The vorticity at which a superconducting disc nucleates in a non-uniform field

The linearized Ginzburg–Landau operator H = (−i∇ − A)² acts on the continuum disc r < 1, with ∂ψ/∂r = 0 at r = 1. The field is B = 6 − 16r², plus a line of 2/3 flux quanta at the centre, where ψ vanishes, so A_φ = (2/3)/r + 3r − 4r³. Which angular factor e^(imφ) has the lowest level E, and what is E?

Bounds are rounded outwards (lower ones down, upper ones up). Gaps come from the printed numbers.

The enclosed flux is Φ = 2/3 + 3r² − 4r⁴ quanta, and sector m has the potential (m − Φ)²/r². Since −1/3 ≤ Φ ≤ 59/48, any m < −1 or m > 2 has a higher potential everywhere than the nearer of those two, and can't be lowest. Put x = r² and write the radial function as r^|m − 2/3| f(x). For f > 0 obeying the boundary conditions, a sector's lowest level lies within the range of Hf/f (Barta). When its numerator and denominator are expanded in x^j(1 − x)^(n − j), with n the larger degree, Hf/f is a weighted mean of the ratios of their coefficients. Numerical solutions suggest separating the sectors at 2.2.

m = 1: Hf = [−12x f″ − 16f′ − (6 − 35x + 72x² − 48x³)f]/3, with f′(1) = −(1/6)f(1).
  f = 8 − 3x + x², f′ = −3 + 2x,
  Hf/f = (242x − 687x² + 635x³ − 216x⁴ + 48x⁵)/(24 − 9x + 3x²).
The ratios are 0/24 ≈ 0.00, 242/111 ≈ 2.18, 281/207 ≈ 1.36, 26/195 ≈ 0.13, −39/93 ≈ −0.42, 22/18 ≈ 1.22, all below 2.2.

m = −1: Hf = [−12x f″ − 32f′ + (30 − 13x − 72x² + 48x³)f]/3, with f′(1) = −(5/6)f(1).
  f = 11 − 5x, f′ = −5,
  Hf/f = (490 − 293x − 727x² + 888x³ − 240x⁴)/(33 − 15x).
The ratios are 490/33 ≈ 14.85, 1667/117 ≈ 14.25, 1334/153 ≈ 8.72, 515/87 ≈ 5.92, 118/18 ≈ 6.56, all above 2.2.

m = 0: Hf = [−12x f″ − 20f′ + (12 + 11x − 72x² + 48x³)f]/3, with f′(1) = −(1/3)f(1).
  f = 6 + x + 2x² − 5x³ + 2x⁴, f′ = 1 + 4x − 15x² + 8x³,
  Hf/f = (52 − 50x + 263x² − 270x³ − 127x⁴ + 478x⁵ − 384x⁶ + 96x⁷)/(18 + 3x + 6x² − 15x³ + 6x⁴).
The ratios are 52/18 ≈ 2.89, 314/129 ≈ 2.43, 1055/402 ≈ 2.62, 2115/690 ≈ 3.07, 2243/696 ≈ 3.22, 1449/411 ≈ 3.53, 490/132 ≈ 3.71, 58/18 ≈ 3.22, all above 2.2.

m = 2: Hf = [−12x f″ − 28f′ − (24 − 59x + 72x² − 48x³)f]/3, with f′(1) = −(2/3)f(1).
  f = 8 − 9x + 5x² − x³, f′ = −9 + 10x − 3x²,
  Hf/f = (60 + 288x − 1071x² + 1351x³ − 851x⁴ + 312x⁵ − 48x⁶)/(24 − 27x + 15x² − 3x³).
The ratios are 60/24 ≈ 2.50, 648/117 ≈ 5.54, 1269/240 ≈ 5.29, 1147/267 ≈ 4.30, 556/171 ≈ 3.25, 179/60 ≈ 2.98, 41/9 ≈ 4.56, all above 2.2.

So the ground state has m = 1. Polynomials fitted to flatten Hf/f about the numerical energies, checked exactly, for it and for m = 0, which lies about 2.45 higher:
degree | E ≥ | E ≤ | m = 0 level ≥ | ≤ | E's gap/splitting | seconds
3 | 0.1 | 1.3 | 2.6 | 3.9 | 0.49 | 0.01
4 | 0.708 | 0.798 | 3.192 | 3.220 | 0.037 | 0.01
6 | 0.7546 | 0.7585 | 3.2045 | 3.2073 | 0.0016 | 0.01
8 | 0.756578 | 0.756651 | 3.205914 | 3.205943 | 3.0e-5 | 0.03
11 | 0.75661456 | 0.75661487 | 3.20592844 | 3.20592867 | 1.3e-7 | 0.04

The candidate sectors' lowest levels are about 8.462 (m = −1), 3.206 (m = 0), 0.757 (m = 1) and 4.116 (m = 2).

The lowest sector as B is scaled, with the flux line fixed:
factor | m | lower | upper
0.3 | 1 | 0.7075 | 0.7076
0.55 | 1 | 0.6713 | 0.6714
0.85 | 1 | 0.7065 | 0.7066
1 | 1 | 0.7566 | 0.7567
1.1 | 1 | 0.8021 | 0.8022
So E is lower at factor 0.55 than at 0.3, although the field is stronger.